An electron on a dipole of charges ±1 at a separation of 20, lowest π state: a lower bound from the local energy, built term by term

An electron moves around two fixed point charges on the z axis: A, of charge 1, at z = −10, and B, of charge −1, at z = 10. Its distances are a from A and b from B. E is the lowest level with angular momentum 1 about the z axis. In atomic units, without the constant Coulomb energy between A and B,
  H = −∇²/2 + V, with V = 1/b − 1/a.
A large variational calculation gives E ≈ −0.076185 (computed), and the continuum for this symmetry starts at 0. The task is to prove a lower bound without a basis set.

Use the prolate spheroidal coordinates λ = (a + b)/20 and μ = (a − b)/20, and let p = λ² − μ², so that λ ≥ 1, −1 ≤ μ ≤ 1 and V = μ/(5p). The lowest state is unique and has no nodes beyond those that its symmetry forces, so it is χ times a function of λ and μ, where χ = x + iy. As ∇²χ = 0, ∇²(χf) = χΔf, where Δf = ∇²f + 2∇χ·∇f/χ. Then
  |∇λ|² = (λ² − 1)/(100p), |∇μ|² = (1 − μ²)/(100p), ∇λ·∇μ = 0, Δλ = λ/(25p), Δμ = −μ/(25p).

The local energy of φ = χ exp(−S) is
  W = Hφ/φ = V + ΔS/2 − |∇S|²/2.
For any state ψ of this form, integration by parts gives ⟨ψ|H − W|ψ⟩ = ∫|∇ψ − ψ∇φ/φ|²/2 ≥ 0, so E ≥ inf W (Barta's inequality). Here S must be finite inside the region. It may have cusps, but no kink across a surface, which would add a delta function to W. W is concave in the coefficients of S, so optimizing them is a convex problem with one constraint for each configuration, and only a few constraints are active. Adding a multiple of f to S changes W at the rate Δf/2 − ∇S·∇f. It can raise the best bound by at most its coefficient times the sum of these rates, weighted by the active constraints' Lagrange multipliers. Limits are for ε → 0⁺. Where W diverges, the constraint is that its leading coefficient is not negative, and the rates are those of that coefficient. The rates use the printed coefficients. Multipliers and optimized values are only computed. The multipliers add up to 1, apart from those where W diverges, and negligible ones are left out. “Proved” means that W ≥ the bound, with its denominators cleared, was verified rigorously for all configurations by Bernstein subdivision. Proved bounds are rounded down, and the gaps and their percentages come from the bounds and E as printed.

Start with S = αλ + βμ, for which
  W = −α²(λ² − 1)/(200p) − β²(1 − μ²)/(200p) + αλ/(50p) + (10 − β)μ/(50p).
With β = 5.6 and α = 4.5, E ≥ −0.103 is proved, which leaves a gap of 0.027 to the computed E.
At the optimum, the active constraints are:
  (1) λ = 1/ε + 1, μ = 1 (far away, on the axis, on the side of B): W → −α²/200, multiplier 0.6
  (2) λ = 1, μ = −0.84 (between A and B, 1.6 from A): W = −β²/200 + 25α/368 + 21β/368 − 105/184, multiplier 0.4
Constraint (2) lies on λ = 1, where
  W = −β²/200 + α/(50(1 − μ²)) + (10 − β)μ/(50(1 − μ²)).

Each new term comes from a scan of simple ones, with constants sized from the variational wave function. Every candidate in turn is added, with all the coefficients roughly optimized, and one is picked by how much of the gap it closes, with a penalty for a long Δf. The other candidates shown are sampled afterwards, favouring those that gain, but leaving out any that beat it or nearly tie. Pairs of the candidates shown are tried too, though some may be skipped. A pair is kept only if it looks clearly better than those tried that include the term picked and have no tiny coefficient. The search also tries dropping a term that it added earlier, or changing any constant in it. These tries are reported only when they are adopted.

Round 1. About 35 candidates are tried for a term γf, including these:
  f = ln(0.5 + λ²), Δf = (2(5λ² − 1)/(0.5 + λ²) + 4(λ² − λ⁴)/(0.5 + λ²)²)/(100p).
  f = 1/(1.5 + μ), Δf = (4μ/(1.5 + μ)² + 2(1 − μ²)/(1.5 + μ)³)/(100p).
  f = ln(0.5 + λ − μ), Δf = (4(λ + μ)/(0.5 + λ − μ) + (μ² − λ²)/(0.5 + λ − μ)²)/(100p).
  f = 1/(3 − μ), Δf = (2(1 − μ²)/(3 − μ)³ − 4μ/(3 − μ)²)/(100p).
  f = ln(1.5 + μ), Δf = ((μ² − 1)/(1.5 + μ)² − 4μ/(1.5 + μ))/(100p).
  f = ln(2 − μ²), Δf = (2(5μ² − 1)/(2 − μ²) + 4(μ⁴ − μ²)/(2 − μ²)²)/(100p).
One more from the sample is left out, because its weighted sum of rates is unreliable.
With all the coefficients optimized again:
  f | rates at (1), (2) | weighted sum | best γ | bound
  ln(0.5 + λ²) | 0, 0.091 | 0.036 | 0.81 | −0.0775
  1/(1.5 + μ) | 0, 0.032 | 0.013 | 0.042 | −0.1011
  ln(0.5 + λ − μ) | 0, 0.028 | 0.011 | 3.3 | −0.0797
  1/(3 − μ) | 0, 0.00025 | 0.0001 | 14 | −0.1006
  ln(1.5 + μ) | 0, −0.0099 | −0.0040 | −0.15 | −0.1010
  ln(2 − μ²) | 0, −0.015 | −0.006 | −0.11 | −0.1010
Keep ln(0.5 + λ²), so that S = αλ + βμ + γ ln(0.5 + λ²).
With γ = 0.8, β = 5.2 and α = 3.82, E ≥ −0.07754 is proved, which leaves a gap of 0.0014.
At the optimum, the active constraints are:
  (1) λ = 1.348, μ = −0.83 (5.2 from A): multiplier 0.86
  (2) λ = 1, μ = −0.83 (between A and B, 1.7 from A): multiplier 0.14

Round 2. About 30 candidates are tried for a term δf, including these:
  f = ln(1.5 − μ), Δf = (4μ/(1.5 − μ) − (1 − μ²)/(1.5 − μ)²)/(100p).
  f = μ²/(0.5 + μ²), Δf = (1 − 11μ² − 2μ⁴)/(25(1 + 2μ²)³(λ² − μ²)).
  f = μ/λ, Δf = −(μ/λ³ + 3μ/λ)/(50p).
  f = 1/(1.5 + μ).
  f = ln(2 − μ²).
One more from the sample is left out, because its weighted sum of rates is unreliable.
With all the coefficients optimized again:
  f | rates at (1), (2) | weighted sum | best δ | bound
  ln(1.5 − μ) | −0.00041, −0.0015 | −0.00056 | −3.2 | −0.07637
  μ²/(0.5 + μ²) | −0.0015, −0.0055 | −0.0021 | −0.58 | −0.07645
  μ/λ | −0.0070, 0.055 | 0.0017 | 0.072 | −0.07742
  1/(1.5 + μ) | 0.0083, 0.030 | 0.011 | 0.051 | −0.07693
  ln(2 − μ²) | −0.0038, −0.014 | −0.0052 | −0.12 | −0.07683
Keep ln(1.5 − μ), so that S = αλ + βμ + γ ln(0.5 + λ²) + δ ln(1.5 − μ).
With δ = −3.16, γ = 0.8, β = 3.883 and α = 3.787, E ≥ −0.07638 is proved, which leaves a gap of 0.00020.
The search went further, but those steps are left out, as each gained little or was not proved.

In all, S = 3.787λ + 3.883μ + 0.8 ln(0.5 + λ²) − 3.16 ln(1.5 − μ)
gives E ≥ −0.07638. The gap is 0.73% of the first one, and 0.26% of the binding energy.